Sum-rule bounds on the polarizability of HNP⁻

HNP⁻ lies in the yz plane, with z pointing from N to P and H on the +y side. It has N–H = 1.04 Å, N–P = 1.66 Å and ∠HNP = 108°. Ĥ is the Coulomb Hamiltonian of 8 electrons (16 more are frozen) in 8 orbitals: 8a′² 9a′² 2a″² 10a′² of Hartree–Fock (RHF) in aug-cc-pVDZ, and the 4 virtual combinations spanning their coupled response to an electric field along x. Its rounded integrals define a finite-basis problem, not the continuum one. Energies are in Eh, with totals counted from E(RHF) = −395.712 Eh. The Fock levels are 8a′ −0.322 (55% on N), 9a′ −0.220 (55% on N), 2a″ −0.179 (68% on N), 10a′ −0.034 (88% on P), v₁ 0.264, v₂ 0.318, v₃ 0.490 and v₄ 0.551. Percentages are uncertified weights of orbitals on atoms and, below, of vectors in excitations i → a of the RHF determinant (only the largest are listed).

ψ is the lowest of 900 ¹A′ states (in Cs). An excited state n, at ω above it, has strength s = |⟨n|X|ψ⟩|², where X sums the electrons' coordinates. Bound α_xx = 2Σs/ω in atomic units, from the sums m_k = Σsωᵏ, which are expectation values in ψ, and a sharp floor under ω. Bounds are rounded outwards. Widths are taken from the printed bounds; other table entries, intermediate steps and diagnostics use unrounded values.

X takes ψ into 864 excited ¹A″ states, as 36% 2a″ → v₂, 21% 10a′ → v₃ and 10% 10a′ → v₄. The lowest (98% 10a′ → v₁) has ω ≥ Δ = 0.080. Both ψ and Δ come from an untimed diagonalization, and are then verified. The sums are m₀ = 7.24667, m₁ = 2.79942, m₂ = 1.15710 and m₃ = 0.519771. Putting every ω at Δ gives Unsöld's α_xx ≤ 2m₀/Δ = 14.493/0.080 ≈ 182. The mean is a₁ = m₁/m₀ = 0.38630, so by convexity α_xx ≥ 14.493/0.38630 ≈ 37.5. With the variance b₁² = m₂/m₀ − a₁² ≈ 0.01044, the worst case is a 2×2 matrix with elements a₁, b₁ and a* that has one level at Δ. That needs a* = 0.080 + 0.01044/(0.38630 − 0.080) ≈ 0.1141, so α_xx ≤ 14.493/(0.38630 − 0.01044/0.1141) ≈ 49.2. From m₃ the true element is a₂ ≈ 0.5754, and 14.493/(0.38630 − 0.01044/0.5754) ≈ 39.3 is a lower bound again. In general the sums through m_2k fix k Lanczos steps, and α_xx = 2m₀/(a₁ − b₁²/(a₂ − b₂²/…)). As the derivatives of 1/ω alternate in sign, this is too low when cut off after a_k (Gauss), and too high when closed by the a* that puts a pole at Δ (Radau):
k | a_k | b_k | a* | α_xx ≥ | ≤ | width/middle
1 | 0.3863 | 0.1022 | 0.1141 | 37.5 | 49.2 | 27%
2 | 0.5754 | 0.2363 | 0.2010 | 39.3 | 41.3 | 5.0%
3 | 0.8475 | 0.4542 | 0.3991 | 39.61 | 40.20 | 1.5%
4 | 1.322 | 0.6474 | 0.5340 | 39.68 | 39.89 | 0.53%
5 | 1.476 | 0.8725 | 0.8881 | 39.711 | 39.810 | 0.25%
6 | 1.687 | 0.8404 | 0.9644 | 39.729 | 39.784 | 0.14%
7 | 1.977 | 1.162 | 1.413 | 39.739 | 39.773 | 0.086%
8 | 2.213 | 1.144 | 1.718 | 39.749 | 39.770 | 0.053%
9 | 2.639 | 1.284 | 1.870 | 39.757 | 39.769 | 0.030%

The 9 steps take 10 ms. At k = 2, Gauss puts the rounded strengths 6.084 at 0.342 and 1.162 at 0.620, and Radau 0.164 at 0.080, 6.549 at 0.367 and 0.534 at 0.716. The uncertified spectrum's main lines are 0.798 at 0.301 (63% 10a′² → v₁ v₂), 1.43 at 0.334 (45% 2a″ 10a′ → v₁²) and 2.07 at 0.391 (60% 10a′ → v₄). Radau's pole at Δ gives 9.9% of its bound, but the real level only 0.57% of α_xx. The upper side has 79% of the unrounded slack. The oscillator strengths sum to 2m₁ = 5.60, against 8 active electrons.

For comparison, coupled Hartree–Fock with all electrons and all of aug-cc-pVDZ gives α_xx = 39.5 (uncertified). At a frequency ν < 0.080, 2/ω becomes 1/(ω − ν) + 1/(ω + ν). At k = 9, the ν² coefficient of α_xx lies in [361, 373], and α_xx(ν) in:
ν | k = 1 | k = 2 | k = 9
0.024 | [37.6, 51.1] | [39.5, 41.9] | [39.967, 39.987]
0.048 | [38.1, 59.8] | [40.1, 44.2] | [40.621, 40.693]
0.072 | [38.8, 127.5] | [41.0, 60.2] | [41.82, 42.62]

Changing ∠HNP from 108°, with new orbitals:
∠HNP | Δ | m₀ | a₁ | b₁ | α_xx at k = 1 | at k = 9
90° | 0.080 | 7.067 | 0.3815 | 0.106 | [37.0, 49.5] | [39.2145, 39.2166]
120° | 0.075 | 7.310 | 0.3913 | 0.108 | [37.3, 50.9] | [40.108, 40.128]
140° | 0.058 | 7.210 | 0.3994 | 0.132 | [36.1, 60.2] | [40.631, 40.676]
160° | 0.023 | 6.410 | 0.3885 | 0.128 | [32.9, 87.3] | [39.21, 39.60]

So α_xx is higher at 140° than at any other value shown.